Two-electron density-matrix bounds for HMgBe, (3e, 7o)

The model geometry is linear, with these bond lengths in Å: Mg–Be 2.59; Mg–H 1.72. H is the Coulomb Hamiltonian of 3 electrons in the 7 natural orbitals of a ²A₁ CASSCF/cc-pVTZ solution, with 7 inner orbitals (5 a₁, 1 b₁, 1 b₂) kept full. This finite model is defined by its integrals in double precision, and its lower bounds say nothing about the continuum.

Orbitals (C2v labels; main atomic weights; outer means beyond the valence shells):
1 (a₁): σ(Mg–H); H 1s 72%, Mg 3s 18%
2 (a₁): σ on Be; Be 2p 46%, Be 2s 36%
3 (a₁): σ*(Mg–H); Mg 3p 36%, Mg 3s 27%, H 1s 24%
4 (b₁), 5 (b₂), 6 (b₁), 7 (b₂): outer π

The determinant Φ with occupations |2100000⟩ and unpaired spins up lies at −214.7489 hartree. E is H's lowest doublet eigenvalue, in millihartree (mEh) from there, and −E will be called the correlation energy. How closely does each positivity condition bound E, and what does it forbid?

Energy bounds are rounded outwards (lower ones down, upper ones up). The gaps and percentages that follow come from the printed numbers, and are rounded up where marked ≤ and down where marked ≥.

⟨H⟩ is linear in the one- and two-electron density matrices (the moments), so its minimum under conditions that every state obeys is a lower bound, here certified in interval arithmetic. The minimizing moments are called the optimum. With annihilators a, occupations n = a†a and their total N, ⟨B†B⟩ ≥ 0 for any linear combination B of monomials aa (D), a†a† (Q) or a†a (G). For aaa (T1) or a†aa (T2), the three-electron terms cancel in ⟨B†B + BB†⟩ ≥ 0. With S_z = S = 1/2, the sum rules are ⟨X(N↑ − 2)⟩ = ⟨X(N↓ − 1)⟩ = ⟨XS₊⟩ = 0 for X = 1 or a†a. They fix 1 ↑↑, 2 ↑↓ and 0 ↓↓ electron pairs, and 10, 30 and 15 hole pairs. The 503 distinct moments fill blocks of these sizes.
operators | A₁ | A₂ | B₁ | B₂
D, Q, ΔS_z = 0 | 17 | 8 | 12 | 12
D, Q, ΔS_z = ±1 | 5 | 4 | 6 | 6
G, ΔS_z = 0 | 34 | 16 | 24 | 24
G, ΔS_z = ±1 | 17 | 8 | 12 | 12
T1, ΔS_z = ±1/2 | 39 | 36 | 36 | 36
T1, ΔS_z = ±3/2 | 7 | 12 | 8 | 8
T2, ΔS_z = ±1/2 | 138 | 108 | 122 | 122
T2, ΔS_z = ±3/2 | 39 | 36 | 36 | 36

H couples Φ by V = 124 mEh to a function with occupations |0120000⟩ that lies Δ = 1049 above it, so those two alone reach about Δ/2 − √(V² + Δ²/4) = −14. Full CI (32 ²A₁ functions) gives a state Ψ with the leading weights |2100000⟩ 0.977, |0120000⟩ 0.012, |0102000⟩ 0.0050, |0100200⟩ 0.0050, |0210000⟩ 0.00058, |1020000⟩ 0.00025 and occupations 1.954, 1.000, 0.025, 0.010, 0.010, 0.000, 0.000. Ψ proves E ≤ −28.9287 and is numerically exact, so a lower bound's gap to that is its own slack. Among cheaper upper bounds, CISD (24 functions) gives −28.9262, with excitations counted by orbital occupations.

In the ladder, Pauli caps each spin orbital at one electron. An eigenvalue is the least value of a condition's mean square over B with coefficients of norm 1, and the last column has those below −10⁻⁵ of the next two conditions, at each optimum.
conditions | E ≥ | gap | gap over −E | seconds | eigenvalues
D | −189.7 | 160.7713 | 556% | 0.2 | Q −0.50, G −0.78
D+Pauli | −189.7 | 160.7713 | 556% | 0.2 | Q −0.50, G −0.78
DQ | −29.910 | 0.9813 | 3.4% | 0.3 | G −0.0031, T1 −0.0028
DG | −28.9290 | 0.0003 | 0.0010% | 0.4 | –
DQG | −28.9290 | 0.0003 | 0.0010% | 0.4 | –
DQG+T1 | −28.9290 | 0.0003 | 0.0010% | 0.9 | –
DQG+T2 | −28.9288 | 0.0001 | ≤ 0.00035% | 3.9 | –
DQG+T1+T2 | −28.9288 | 0.0001 | ≤ 0.00035% | 4.2 | –

The D+Pauli optimum violates Q, for example on orbital 2 [σ on Be]. For B = a†₂↑a†₂↓, B†B = (1−n₂↑)(1−n₂↓) = 1 − n₂↑ − n₂↓ + n₂↑n₂↓ has the rounded mean 0.000 in Ψ, but −0.465 in that optimum. In all, Q closes 99.4% of the D+Pauli gap. Imposing this inequality alone gives E ≥ −70.7, or 74% of the gain from Q.

The DQ optimum violates G, for example on orbitals 1 [σ(Mg–H)], 2 [σ on Be] and 3 [σ*(Mg–H)]. Take B₁ = a†₂↑a₃↓ and B₂ = a†₂↑a₁↓.
rounded mean of | Ψ | DQ
B₁†B₁ = (1−n₂↑)n₃↓ = n₃↓ − n₂↑n₃↓ | 0.0003 | −0.0005
B₂†B₂ = n₁↓(1−n₂↑) = n₁↓ − n₁↓n₂↑ | 0.0000 | −0.0006
B₁†B₂ = (1 − n₂↑)a†₃↓a₁↓ | 0.0000 | 0.0015
The last column's −0.0006 for B₂ is already impossible, and the cross term makes it worse. For B = B₁ − B₂, ⟨B†B⟩ = −0.0005 − 0.0006 − 2×0.0015 = −0.0041, against 0.0003 in Ψ. In all, G closes 99.97% of the DQ gap. Imposing this 2×2 block alone gives E ≥ −29.706, or 21% of the gain from G. All of G on these 3 orbitals gives E ≥ −29.321, or 60% of that gain.

The optima's moments, here and above, are uncertified. In this selection, n with no arrow counts both spins.
rounded mean of | Ψ | DQG+T1+T2 | DQG+T1 | DQG | DQ
n₁ | 1.954 | 1.954 | 1.954 | 1.954 | 1.951
n₂ | 1.000 | 1.000 | 1.000 | 1.000 | 1.000
n₃ | 0.025 | 0.025 | 0.025 | 0.025 | 0.028
n₄, n₅ | 0.010 | 0.010 | 0.010 | 0.010 | 0.011
n₆, n₇ | 0.000 | 0.000 | 0.000 | 0.000 | 0.000
a†₃↑a†₃↓a₁↓a₁↑ | −0.108 | −0.108 | −0.108 | −0.108 | −0.110
a†₄↑a†₄↓a₁↓a₁↑ | −0.070 | −0.070 | −0.070 | −0.070 | −0.074
a†₆↑a†₆↓a₁↓a₁↑ | −0.011 | −0.011 | −0.011 | −0.011 | −0.013

So −28.9288 ≤ E ≤ −28.9287. CISD provably holds at least 28.9262/28.9290 ≥ 99.9% of the correlation energy by DQG, and 28.9262/28.9288 ≥ 99.9% by DQG+T1+T2.